A wire network of eight cells at flux 1/6 per square

· 1 2 ·
3 1 4 ·
5 6 7 8

Equal digits mark the unit squares of one cell, and thin wires follow the cells' outlines. With f = 1/6 flux quanta per square, bound the lowest eigenvalue λ of (−i d/ds − a)², where a is the vector potential along a wire and junctions are Kirchhoff. In a superconductor, λ sets the Little–Parks shift of Tc.

Bounds are rounded outwards (lower ones down, upper ones up). Percentages come from the printed bounds.

From the picture's lower left corner, the junctions are at A(2, 3), B(1, 2), C(2, 2), D(3, 2), E(0, 1), F(1, 1), G(2, 1), H(3, 1), I(1, 0), J(2, 0), K(3, 0). A ring of length P whose flux is δ from an integer costs at least (2πδ/P)². Share out each wire's kinetic energy among rings:

cells enclosed | wires | P | flux | level | share | share×level ≥
2 | AC AD CD | 4 | 1/6 | π²/144 | 3/10 | 0.0205
3 | BE BF EF | 4 | 1/6 | π²/144 | 1/5 | 0.0137
5 | EF EI FI | 4 | 1/6 | π²/144 | 1/10 | 0.0068
7 | GH GJ HK JK | 4 | 1/6 | π²/144 | 1/10 | 0.0068
8 | HK HK′ | 4 | 1/6 | π²/144 | 1/2 | 0.0342
1, 2 | AB AD BF CD CG FG | 8 | 1/2 | π²/64 | 1/5 | 0.0308
1, 3 | AB AC BE CG EF FG | 8 | 1/2 | π²/64 | 1/5 | 0.0308
1, 4 | AB AC BF CD DH FG GH | 8 | 1/2 | π²/64 | 1/10 | 0.0154
1, 6 | AB AC BF CG FI GJ IJ | 8 | 1/2 | π²/64 | 1/10 | 0.0154
2, 4 | AC AD CG DH GH | 6 | 1/3 | π²/81 | 1/10 | 0.0121
3, 5 | BE BF EI FI | 6 | 1/3 | π²/81 | 2/5 | 0.0487
5, 6 | EF EI FG GJ IJ | 6 | 1/3 | π²/81 | 1/10 | 0.0121
2, 4, 7 | AC AD CG DH GJ HK JK | 8 | 1/2 | π²/64 | 1/5 | 0.0308
4, 7, 8 | CD CG DH GJ HK′ JK | 8 | 1/2 | π²/64 | 1/5 | 0.0308
5, 6, 7 | EF EI FG GH HK IJ JK | 8 | 1/2 | π²/64 | 1/5 | 0.0308
6, 7, 8 | FG FI GH HK′ IJ JK | 8 | 1/2 | π²/64 | 1/5 | 0.0308
1, 2, 3, 4, 5, 6 | AB AD BE DH EI GH GJ IJ | 12 | 7/6 | π²/1296 | 1/10 | 0.0007
1, 2, 3, 4, 5, 6, 7, 8 | AB AD BE DH EI HK′ IJ JK | 14 | 3/2 | π²/196 | 1/10 | 0.0050

No wire's shares may exceed 1 in all, and each wire collects share×level from every ring through it. The phase θ is for later.

wire | cells beside it | ℓ | θ = 2πf∫x dy | share used | cost per probability
AB | 1 | 2 | −π/3 | 4/5 | 0.0308 + 0.0308 + 0.0154 + 0.0154 + 0.0007 + 0.0050 = 0.0981
AC | 1, 2 | 1 | −2π/3 | 1 | 0.0205 + 0.0308 + 0.0154 + 0.0154 + 0.0121 + 0.0308 = 0.1250
AD | 2 | 2 | −π | 1 | 0.0205 + 0.0308 + 0.0121 + 0.0308 + 0.0007 + 0.0050 = 0.0999
BE | 3 | 2 | 0 | 1 | 0.0137 + 0.0308 + 0.0487 + 0.0007 + 0.0050 = 0.0989
BF | 1, 3 | 1 | −π/3 | 1 | 0.0137 + 0.0308 + 0.0154 + 0.0154 + 0.0487 = 0.1240
CD | 2, 4 | 1 | 0 | 4/5 | 0.0205 + 0.0308 + 0.0154 + 0.0308 = 0.0975
CG | 1, 4 | 1 | −2π/3 | 1 | 0.0308 + 0.0308 + 0.0154 + 0.0121 + 0.0308 + 0.0308 = 0.1507
DH | 4 | 1 | −π | 4/5 | 0.0154 + 0.0121 + 0.0308 + 0.0308 + 0.0007 + 0.0050 = 0.0948
EF | 3, 5 | 1 | 0 | 4/5 | 0.0137 + 0.0068 + 0.0308 + 0.0121 + 0.0308 = 0.0942
EI | 5 | 2 | 0 | 1 | 0.0068 + 0.0487 + 0.0121 + 0.0308 + 0.0007 + 0.0050 = 0.1041
FG | 1, 6 | 1 | 0 | 1 | 0.0308 + 0.0308 + 0.0154 + 0.0121 + 0.0308 + 0.0308 = 0.1507
FI | 5, 6 | 1 | −π/3 | 4/5 | 0.0068 + 0.0154 + 0.0487 + 0.0308 = 0.1017
GH | 4, 7 | 1 | 0 | 4/5 | 0.0068 + 0.0154 + 0.0121 + 0.0308 + 0.0308 + 0.0007 = 0.0966
GJ | 6, 7 | 1 | −2π/3 | 4/5 | 0.0068 + 0.0154 + 0.0121 + 0.0308 + 0.0308 + 0.0007 = 0.0966
HK | 7, 8 | 1 | −π | 1 | 0.0068 + 0.0342 + 0.0308 + 0.0308 = 0.1026
HK′ | 8 | 3 | −4π/3 | 1 | 0.0342 + 0.0308 + 0.0308 + 0.0050 = 0.1008
IJ | 6 | 1 | 0 | 4/5 | 0.0154 + 0.0121 + 0.0308 + 0.0308 + 0.0007 + 0.0050 = 0.0948
JK | 7 | 1 | 0 | 1 | 0.0068 + 0.0308 + 0.0308 + 0.0308 + 0.0308 + 0.0050 = 0.1350

The cheapest wire bounds the whole, so λ ≥ 0.0942, set by EF. From above, London's trial state has constant modulus. If its phase winds (1, 0, 0, 0, 0, 0, 0, 0) times around the cells, its loop currents 2πj obey Kirchhoff's equations, with lengths as resistances and winding − flux as the source:

6j₁ − j₂ − j₃ − j₄ − j₆ = 1 − 1/3
−j₁ + 4j₂ − j₄ = −1/6
−j₁ + 4j₃ − j₅ = −1/6
−j₁ − j₂ + 4j₄ − j₇ = −1/6
−j₃ + 4j₅ − j₆ = −1/6
−j₁ − j₅ + 4j₆ − j₇ = −1/6
−j₄ − j₆ + 4j₇ − j₈ = −1/6
−j₇ + 4j₈ = −1/6

Thus j ≈ (0.0806, −0.0344, −0.0380, −0.0514, −0.0660, −0.0593, −0.0851, −0.0629), and Σj×(right side) ≈ 0.1199. Times 4π², over the total length 24, this gives λ ≤ 0.1973. The windings (0, 0, 0, 0, 0, 0, 0, 0) give the next-lowest value, 0.2864.

Solving on each wire gives an exact count. The levels below k² number Σ⌊kℓ/π⌋ plus the negative pivots of the Hermitian matrix with diagonal Σ cot kℓ and off-diagonals −Σexp(iθ)/sin kℓ.

Here every kℓ is below π, so only the pivots count.

k | pivots, A to K | count
0.4238 | 3.98, 3.54, 4.98, 3.01, 3.42, 4.26, 6.13, 3.69, 2.51, 2.85, 0.0021 | 0
0.4239 | 3.98, 3.53, 4.98, 3.01, 3.42, 4.26, 6.13, 3.68, 2.51, 2.85, −0.0017 | 1

The count gives 0.179606 ≤ λ ≤ 0.179692. The rings reach 52% of that upper bound, and London's exceeds it by 9.8%.

The three methods at this and other fields:

flux f | rings' bound, best shares | λ | London's bound | windings
1/12 | 0.0382 | 0.0691 to 0.0692 | 0.0716 | (0, 0, 0, 0, 0, 0, 0, 0)
1/6 | 0.0991 | 0.179606 to 0.179692 | 0.198 | (1, 0, 0, 0, 0, 0, 0, 0)
1/4 | 0.145 | 0.267 to 0.268 | 0.334 | (1, 0, 0, 0, 0, 0, 0, 0)
1/3 | 0.0937 | 0.333 to 0.334 | 0.442 | (1, 0, 0, 0, 0, 0, 1, 0)
5/12 | 0.0880 | 0.365 to 0.366 | 0.515 | (1, 1, 0, 0, 1, 0, 1, 0)
1/2 | 0.154 | 0.379 to 0.380 | 0.529 | (1, 0, 1, 1, 0, 1, 0, 1)